Exactly solvable pieces for the spin-1/2 Heisenberg model on a bond-depleted face-centred cubic lattice, J = (−1, 1/2, 1)

Spins 1/2 sit on an infinite face-centred cubic lattice with 1/3 of its bonds removed. Its 3D cell has four sites (A1 to A4), and A2(1,0,0) is A2 shifted by (1,0,0) cells. Each cell's 16 bonds form three symmetry classes:
class 1, J₁ = −1: A1–A2, A1–A2(1,0,0), A1–A2(0,−1,0), A1–A2(1,−1,0), A3–A4, A3–A4(1,0,0), A3–A4(0,−1,0), A3–A4(1,−1,0) (making sheets)
class 2, J₂ = 1/2: A1–A3, A1–A3(1,1,0), A2–A4(1,0,1), A2–A4(0,1,1) (making chains)
class 3, J₃ = 1: A1–A1(1,0,0), A2–A2(1,0,0), A3–A3(1,0,0), A4–A4(1,0,0) (making chains)
H = Σ J Sᵢ·Sⱼ counts each bond once, with ħ = 1. Bound the ground-state energy per site, e.

Decimal bounds are rounded outwards (lower ones down, upper ones up). Gaps and percentages come from the printed numbers.

Let cₖ be the mean of ⟨S·S⟩ over class k. The classes have 2, 1 and 1 bonds per site, so e = −2c₁ + (1/2)c₂ + c₃. An operator inequality on a small piece, averaged over its symmetry copies, constrains c₁, c₂ and c₃ in any state. Minimizing e under such constraints gives a lower bound. A piece's sites are numbered as listed, and a sum of spins shares its letter with its quantum number.

Single bonds allow −3/4 ≤ c₁, c₂, c₃ ≤ 1/4, so e ≥ −13/8, with the optimum c = (1/4, −3/4, −3/4).

Stars.
(a) On the three-arm star {A1, A3, A1(1,0,0), A1(−1,0,0)}, K = S₂+S₃+S₄ and T = S₁+K give S₁·K = (1/2)T(T+1) − (1/2)K(K+1) − 3/8, with minimum −5/4 at (K, T) = (3/2, 1) (next −3/4 at (1/2, 0), then 1/4 at (1/2, 1)). Its bonds 1–2 (class 2) and 1–3, 1–4 (class 3) give c₂ + 2c₃ ≥ −5/4, which the last optimum's −9/4 violates.
By c₁ ≤ 1/4 and (a), e = 2(−c₁) + (1/2)(c₂ + 2c₃) ≥ −1/2 − 5/8 = −9/8, now at c = (1/4, −1/4, −1/2).

Simplices gain nothing, as c = (1/4, −1/4, −1/2) still satisfies the one inequality kept for these pieces: 2c₁ + c₃ ≥ −3/4, from equal weights on the triangle {A1, A2, A1(−1,0,0)}.

Complete multipartite pieces.
(b) On the square {A1, A3(1,0,0), A3, A1(1,0,0)} (opposite corners first), K = S₁+S₂, L = S₃+S₄ and T = K+L give K·L = (1/2)T(T+1) − (1/2)L(L+1) − (1/2)K(K+1), with minimum −2 at (K, L, T) = (1, 1, 0) (next −1 at (1, 1, 1)). Its bonds 1–3, 2–4 (class 2) and 1–4, 2–3 (class 3) give 2c₂ + 2c₃ ≥ −2, which the last optimum's −3/2 satisfies.
They gain nothing, as c = (1/4, −1/4, −1/2) still satisfies all 4 inequalities kept for these pieces. The others aren't listed here.

Pieces with weighted inner bonds.
(c) On the triangle {A1, A2, A2(1,0,0)}, K = S₂+S₃ and T = S₁+K give −2S₁·K + S₂·S₃ = −T(T+1) + (3/2)K(K+1), with minimum −3/4 at (K, T) = (0, 1/2) and (1, 3/2) (next 9/4 at (1, 1/2)). Its bonds 1–2, 1–3 (class 1) and 2–3 (class 3), counted with their weights, give −4c₁ + c₃ ≥ −3/4, which the last optimum's −3/2 violates.
The new optimum also rests on a piece of an earlier kind.
(d) On the four-arm star {A1, A3, A1(1,0,0), A1(−1,0,0), A3(1,1,0)}, K = S₂+S₃+S₄+S₅ and T = S₁+K give S₁·K = (1/2)T(T+1) − (1/2)K(K+1) − 3/8, with minimum −3/2 at (K, T) = (2, 3/2) (next −1 at (1, 1/2), then 0 at (0, 1/2)). Its bonds 1–2, 1–5 (class 2) and 1–3, 1–4 (class 3) give 2c₂ + 2c₃ ≥ −3/2, which the last optimum's −3/2 just meets.
By (d) and (c), e = (1/4)(2c₂ + 2c₃) + (1/2)(−4c₁ + c₃) ≥ −3/8 − 3/8 = −3/4, now at c = (1/8, −1/2, −1/4).

Trial states give upper bounds.
Point the spins in a plane, with A1 at 0°, A2 at 50°, A3 at 230°, A4 at 280°, and turn them by 260°, 0° and 0° per cell along the three axes. Then c₁ = (1/4)cos 50°, c₂ = (1/4)cos 130° and c₃ = (1/4)cos 100°, so e ≤ −0.4451.
Put A3 and A4 down and A1 and A2 up in every cell. Then 0 of 8, 4 of 4 and 0 of 4 bonds are antiparallel, so c = (1/4, −1/4, 1/4) and e ≤ −3/8 = −0.375.
On each antiparallel bond, with i up and j down, now apply exp(−2iθ SˣᵢSʸⱼ), and write s = sin θ, u = cos θ. These gates commute, and a partner of spin S shortens a site's mean spin by u^(2S). Summing 2S over a site's partners gives m = 2. With g = uᵐ⁻¹, a gated bond's ⟨S·S⟩ is multiplied by gᵢgⱼ + s(gᵢ + gⱼ), and any other's by u^(2S) for each partner that its ends don't share:
  c₁ = (1/4)u⁴
  c₂ = −(1/4)u² − (1/2)su
  c₃ = (1/4)u⁴
At s = 0.19, c ≈ (0.232276, −0.334244, 0.232276) and e ≤ −0.3993.
Or isolate the bonds {A1, A1(1,0,0)}, {A2, A2(1,0,0)}, {A3, A3(1,0,0)} and {A4, A4(1,0,0)}, repeated by (1,1,0), (1,−1,0) and (0,0,1). Rotation-averaged ground states make all other bonds vanish. So e ≤ (−4 × 3/4)/8 = −3/8 = −0.375.

Each row keeps the pieces above it, except in the last column. Gaps run from the exact fractions above to the −0.4451 of the coplanar state, relative to its magnitude.
pieces added | inequalities kept for these pieces (the strongest for each left side) | e ≥ | gap | e ≥ from these and single bonds
single bonds | 6 | −1.6250 | 265% | −1.6250
stars | 18 | −1.1250 | 153% | −1.1250
simplices | 1 | −1.1250 | 153% | −1.6250
complete multipartite pieces | 4 | −1.1250 | 153% | −1.3750
pieces with weighted inner bonds | 50 | −0.7500 | 69% | −0.8658
The last column also rests on:
  3c₁ + 2c₂ + 4c₃ ≥ −11/4, from weights 2 (1–2, 1–3, 1–4, 1–5) and 1 (4–5) on the 5-site piece {A1, A3, A1(1,0,0), A2, A1(−1,0,0)}
  3c₁ + 4c₂ + 2c₃ ≥ −11/4, from weights 2 (1–2, 1–3, 1–4, 1–5) and 1 (4–5) on the 5-site piece {A1, A3, A3(1,1,0), A2, A1(−1,0,0)}
  for complete multipartite pieces, e = 2(−c₁) + (1/2)c₃ + (1/4)(2c₂ + 2c₃) ≥ −1/2 − 3/8 − 1/2 = −11/8
  for pieces with weighted inner bonds, e = (11/18)(−4c₁ + c₃) + (5/108)(3c₁ + 2c₂ + 4c₃) + (11/108)(3c₁ + 4c₂ + 2c₃) ≥ −11/24 − 55/432 − 121/432 = −187/216
Of the inequalities kept in all rows together, 66 aren't printed above, as no bound in the table needs them.

So −0.7500 ≤ e ≤ −0.4451. The coplanar state, with c ≈ (0.1607, −0.1607, −0.0434), leaves slack 1.0918 in (d) and 0.0638 in (c). Multiplied by 1/4 and 1/2, that is 90% and 10% of the gap of 0.3049. With e ≤ −0.4451, single bonds and the lettered inequalities force c₁ ≥ −0.090.